23 free fermions in a polyomino of 13 squares

· · · A B · ·
· C D E F G H
I J K L M · ·

A to M are unit squares. Spinless fermions fill the lowest 23 levels λₙ of the continuum −∇² in their union, which has hard walls. Bound each level and the total energy. Which level is sin πx sin πy?

Bounds are rounded outwards (lower ones down, upper ones up). Gaps and percentages come from the printed bounds.

With area 13, the Li–Yau bound on the sum is 2π×23²/13 ≥ 255.6. Cutting the region into rectangles, and freeing each side that isn't entirely wall, lowers every level. A rectangle's levels are π² times the sum of (half-waves/length)² along x and y:

piece | size | hard on | levels/π²
ABEFLM | 2×3 | bottom, top | 0 + (1/3)² = 1/9; (1/2)² + (1/3)² = 13/36; 0 + (2/3)² = 4/9; (1/2)² + (2/3)² = 25/36; 0 + 1 = 1; 1 + (1/3)² = 10/9; (1/2)² + 1 = 5/4; 1 + (2/3)² = 13/9; 0 + (4/3)² = 16/9; 1 + 1 = 2; (1/2)² + (4/3)² = 73/36; (3/2)² + (1/3)² = 85/36; too high: (3/2)² + (2/3)² = 97/36
CDJK | 2×2 | bottom, top | 0 + (1/2)² = 1/4; (1/2)² + (1/2)² = 1/2; 0 + 1 = 1; (1/2)² + 1 = 5/4; 1 + (1/2)² = 5/4; 1 + 1 = 2; 0 + (3/2)² = 9/4; (1/2)² + (3/2)² = 5/2; (3/2)² + (1/2)² = 5/2; too high: 1 + (3/2)² = 13/4
GH | 2×1 | right, bottom, top | (1/4)² + 1 = 17/16; (3/4)² + 1 = 25/16; too high: (5/4)² + 1 = 41/16
I | 1×1 | left, bottom, top | (1/2)² + 1 = 5/4; too high: (3/2)² + 1 = 13/4

Hard partitions raise every level:

piece | size | levels/π²
ABEFLM | 2×3 | (1/2)² + (1/3)² = 13/36; (1/2)² + (2/3)² = 25/36; 1 + (1/3)² = 10/9; (1/2)² + 1 = 5/4; 1 + (2/3)² = 13/9; 1 + 1 = 2; (1/2)² + (4/3)² = 73/36; (3/2)² + (1/3)² = 85/36; (3/2)² + (2/3)² = 97/36; 1 + (4/3)² = 25/9; (1/2)² + (5/3)² = 109/36; (3/2)² + 1 = 13/4; too high: 1 + (5/3)² = 34/9
CDJK | 2×2 | (1/2)² + (1/2)² = 1/2; (1/2)² + 1 = 5/4; 1 + (1/2)² = 5/4; 1 + 1 = 2; (1/2)² + (3/2)² = 5/2; (3/2)² + (1/2)² = 5/2; 1 + (3/2)² = 13/4; (3/2)² + 1 = 13/4; too high: (1/2)² + 2² = 17/4
GH | 2×1 | (1/2)² + 1 = 5/4; 1 + 1 = 2; (3/2)² + 1 = 13/4; too high: (1/2)² + 2² = 17/4
I | 1×1 | 1 + 1 = 2; too high: 1 + 2² = 5

Crouzeix–Raviart levels μₙ on triangles of diameter at most h give 1/λₙ ≤ 1/μₙ + (0.1893h)² (Liu). This proves λ₂₅ ≥ 31.6, which lets the Lehmann–Goerisch method turn 24 piecewise polynomial Ritz functions into lower bounds. Level by level, there are four lower bounds and two upper ones:

n | ≥ cut | ≥ enclosing 7×3 box | ≥ Liu | ≥ Lehmann | ≤ Ritz | ≤ partitioned
1 | 1.09 | 1.29 | 2.42 | 2.43244 | 2.43245 | 3.57
2 | 2.46 | 1.90 | 4.01 | 4.02907 | 4.02908 | 4.94
3 | 3.56 | 2.90 | 6.17 | 6.20139 | 6.20140 | 6.86
4 | 4.38 | 4.31 | 7.18 | 7.23577 | 7.23579 | 10.97
5 | 4.93 | 4.58 | 9.48 | 9.56773 | 9.56777 | 12.34
6 | 6.85 | 5.19 | 10.36 | 10.42676 | 10.42678 | 12.34
7 | 9.86 | 6.13 | 11.26 | 11.33219 | 11.33221 | 12.34
8 | 9.86 | 6.19 | 12.20 | 12.26193 | 12.26194 | 12.34
9 | 10.48 | 7.60 | 13.10 | 13.18634 | 13.18637 | 14.26
10 | 10.96 | 8.34 | 13.69 | 13.78020 | 13.78022 | 19.74
11 | 12.33 | 9.42 | 15.43 | 15.55122 | 15.55125 | 19.74
12 | 12.33 | 10.07 | 16.43 | 16.54727 | 16.54730 | 19.74
13 | 12.33 | 10.67 | 18.12 | 18.26238 | 18.26241 | 19.74
14 | 12.33 | 10.96 | 19.29 | 19.48318 | 19.48322 | 20.02
15 | 14.25 | 11.63 | 19.60 | 19.73920 | 19.73921 | 23.31
16 | 15.42 | 11.68 | 21.32 | 21.53635 | 21.53644 | 24.68
17 | 17.54 | 13.09 | 22.97 | 23.22508 | 23.22518 | 24.68
18 | 19.73 | 13.98 | 24.15 | 24.42879 | 24.42903 | 26.60
19 | 19.73 | 14.25 | 25.16 | 25.44898 | 25.44928 | 27.42
20 | 20.01 | 14.90 | 25.42 | 25.70244 | 25.70279 | 29.89
21 | 22.20 | 17.12 | 26.50 | 26.81512 | 26.81563 | 32.08
22 | 23.30 | 17.27 | 28.49 | 28.83871 | 28.83982 | 32.08
23 | 24.67 | 17.41 | 29.54 | 29.92006 | 29.92210 | 32.08

Below, bracketing sums the cut and partitioned columns, and the finer Liu row and the last row sum theirs. The other rows are separate runs. Rows with a polynomial degree use Lehmann–Goerisch and Ritz, on meshes that are plain or graded towards the re-entrant corners. Liu's totals are compared with the last upper bound.

method | size | total ≥ | total ≤ | gap/upper | time
bracketing | 4 and 4 pieces | 290 | 442 | 34% | –
Liu, h = 0.35 | 584 edges | 338.8 | – | 12% | 60 ms
Liu, h = 0.088 | 9824 edges | 382.2 | – | 0.97% | 1.2 s
degree 2 | 169 functions | no bound, as Ritz value 24 is 32.83 | 403.1 | – | 9 ms
degree 3 | 409 functions | 377.4 | 387.1 | 2.5% | 30 ms
degree 3, graded | 817 functions | 381.1 | 386.6 | 1.4% | 60 ms
degree 5, graded | 3521 functions | 385.9526 | 385.9577 | 0.0013% | 0.2 s

The function sin πx sin πy vanishes on every grid line, so 2π² = 19.739… is an exact level. Only the enclosure of λ₁₅ contains it, so it is that level, and simple. It has 13 nodal domains, where Courant's theorem allows 15.